¹²⁷Sn in the d5/2–g7/2–s1/2–d3/2–h11/2 shell model with a Gaussian force

¹²⁷Sn is modelled as 27 neutrons outside an inert ¹⁰⁰Sn core, in the finite basis of the orbits 1d5/2, 0g7/2, 2s1/2, 1d3/2 and 0h11/2 at ε = 0, 0.2, 2.4, 2.6 and 3 MeV. They interact only through the force v exp(−r₁₂²/(0.8 b)²), for oscillator orbitals of length b, with v = −32 MeV in spin singlets and −8 MeV in triplets. Bound the ground-state energy E, the lowest of 14,677 levels.

After allowing for any numerical error, bounds are rounded outwards (lower ones down, upper ones up). Gaps come from the printed numbers, and each set of other percentages is rounded to sum to 100%, counting any unlisted rest.

Some diagonal elements of the interaction V, in MeV:
s1/2–s1/2, J = 0: −1.03
s1/2–d3/2, J = 1, 2: −0.13, −0.47
s1/2–h11/2, J = 5, 6: −0.31, −0.08
d3/2–d3/2, J = 0, 2: −0.80, −0.26
d3/2–h11/2, J = 4…7: −0.15, −0.15, −0.07, −0.44
h11/2–h11/2, J = 0, 2, 4, 6, 8, 10: −1.29, −0.62, −0.33, −0.22, −0.17, −0.15
Between J = 0 pairs in d5/2, g7/2, s1/2, d3/2, h11/2, V ≈ [−1.12, −0.40, −0.40, −0.78, −0.54; −0.40, −1.23, −0.19, −0.38, −0.85; −0.40, −0.19, −1.03, −0.33, −0.24; −0.78, −0.38, −0.33, −0.80, −0.39; −0.54, −0.85, −0.24, −0.39, −1.29].

Average over all determinants of (d5/2)⁶ (g7/2)⁸ (s1/2)² (d3/2)⁴ (h11/2)⁷. Pair counts times means of the unrounded V are 15·(−0.3598) for d5/2–d5/2, 48·(−0.2505) for d5/2–g7/2, 12·(−0.3385) for d5/2–s1/2, 24·(−0.3690) for d5/2–d3/2, 42·(−0.1975) for d5/2–h11/2, 28·(−0.2920) for g7/2–g7/2, 16·(−0.2119) for g7/2–s1/2, 32·(−0.2257) for g7/2–d3/2, 56·(−0.3135) for g7/2–h11/2, 1·(−1.0333) for s1/2–s1/2, 8·(−0.3385) for s1/2–d3/2, 14·(−0.1830) for s1/2–h11/2, 6·(−0.3536) for d3/2–d3/2, 28·(−0.2189) for d3/2–h11/2 and 21·(−0.2456) for h11/2–h11/2. With Σε = 37.8, this centroid gives E ≤ −56.89.

H is the sum over 351 pairs of V + (ε₁ + ε₂)/26, whose lowest eigenvalues are at least −2.866 (J = 0⁺), −1.596 (J = 2⁺), −1.081 (J = 0⁺), −1.017 (J = 4⁺) and −0.751 (J = 9⁻). So E ≥ 351·(−2.866) ≥ −1005.97. By Sasaki's bound one pair state holds at most (27 − 1)/2 = 13 pairs, so filling the multiplets gives E ≥ 13·(−2.866) + 65·(−1.596) + 13·(−1.081) + 117·(−1.017) + 143·(−0.751) ≥ −381.44.

Minimizing ⟨H⟩ over two-body density matrices that obey necessary conditions gives a lower bound. Coupled to good angular momentum, the matrix has 160 entries. D, Q and G require ⟨O†O⟩ ≥ 0 for O = aa, a†a† and a†a, and T1 and T2 require ⟨O†O + OO†⟩ ≥ 0 for a†a†a† and a†a†a, in blocks labelled by the rank and parity of O. Where a row's optimum clearly violates a block not yet imposed, one is named.
conditions | blocks, largest size | E ≥ | gap | violated eigenvalue | time
D | 17, 9 | −1005.94 | 56057% | G(1⁺): −29 | 70 ms
DQ | 34, 9 | −76.46 | 1058% | G(1⁺): −0.70 | 0.1 s
DG | 37, 14 | −59.83 | 74% | Q(0⁺): −0.24 | 0.2 s
DQG | 54, 14 | −59.40 | 49% | T2(5/2⁻): −0.030 | 0.3 s
+T1 | 81, 37 | −59.40 | 49% | T2(5/2⁻): −0.030 | 1 s
+T2 | 112, 118 | −59.34 | 45% | – | 23 s
From above, Hartree–Fock (0.5 s) gives −57.52 and diagonalization in the better parity sector (7,226 states, 5 s) gives −58.58. So −59.34 ≤ E ≤ −58.58 MeV, with the lower bound from the +T2 row, whose own certificate isn't printed. Gaps to that upper bound are shares of 1.69 MeV, the trial state's gain below the centroid.

In the trial state, the DQG certificate's squares make up its gap of 0.82 MeV (G 94%, Q 6%). Of its 20 G blocks, these matter most. Listed, from unrounded values, are the lowest eigenvalue at the DQ optimum, the MeV lost if the block is dropped, its squares' value in the trial state, and the main transitions in its leading square.
block | eigenvalue | loss | value | transitions
(1⁺) | −0.70 | 0.61 | 0.22 | 35% d5/2→d5/2, 19% h11/2→h11/2, 16% g7/2→d5/2
(2⁻) | −0.37 | 0.049 | 0.02 | 97% h11/2→g7/2
(4⁻) | −0.62 | 0.032 | 0.04 | 40% h11/2→d3/2, 32% h11/2→g7/2, 23% h11/2→d5/2
(3⁺) | −0.70 | 0.031 | 0.17 | 26% d5/2→d5/2, 25% h11/2→h11/2, 12% s1/2→d5/2
(3⁻) | −0.41 | 0.024 | 0.02 | 64% h11/2→d5/2, 33% h11/2→g7/2
(5⁻) | −0.64 | 0.016 | 0.03 | 43% h11/2→g7/2, 19% h11/2→d5/2, 17% h11/2→s1/2
(5⁺) | −0.70 | 0.0086 | 0.15 | 42% h11/2→h11/2, 21% d5/2→d5/2, 12% g7/2→d5/2
(6⁻) | −0.64 | 0.0059 | 0.02 | 46% h11/2→d5/2, 22% h11/2→g7/2, 18% h11/2→s1/2

The orbits' occupations (uncertified), and the number of pairs in the fullest J = 0 state, with I the total spin:
optimum | d5/2 | g7/2 | s1/2 | d3/2 | h11/2 | pairs | ⟨I²⟩
DQ | 5.48 | 7.44 | 1.61 | 3.27 | 9.21 | 10.62 | −348.8
DQG | 5.95 | 7.92 | 1.92 | 3.81 | 7.41 | 2.25 | 0.05
+T1 | 5.95 | 7.92 | 1.92 | 3.81 | 7.41 | 2.25 | 0.05
+T2 | 5.95 | 7.93 | 1.93 | 3.83 | 7.36 | 2.26 | 0.2
Hartree–Fock | 6.00 | 8.00 | 2.00 | 4.00 | 7.00 | 1.00 | 32.6
diagonalization | 5.97 | 7.95 | 1.95 | 3.88 | 7.26 | 1.72 | 35.8
The +T2 optimum is still no state, as an odd number of nucleons has ⟨I²⟩ ≥ 3/4.

With ⟨H⟩ ≤ −58.58 added, the last rung proves that the lowest state has, on average, 5.56 to 6.00 nucleons in d5/2, 7.47 to 8.00 in g7/2, 1.09 to 2.00 in s1/2, 2.74 to 4.00 in d3/2 and 6.99 to 8.72 in h11/2.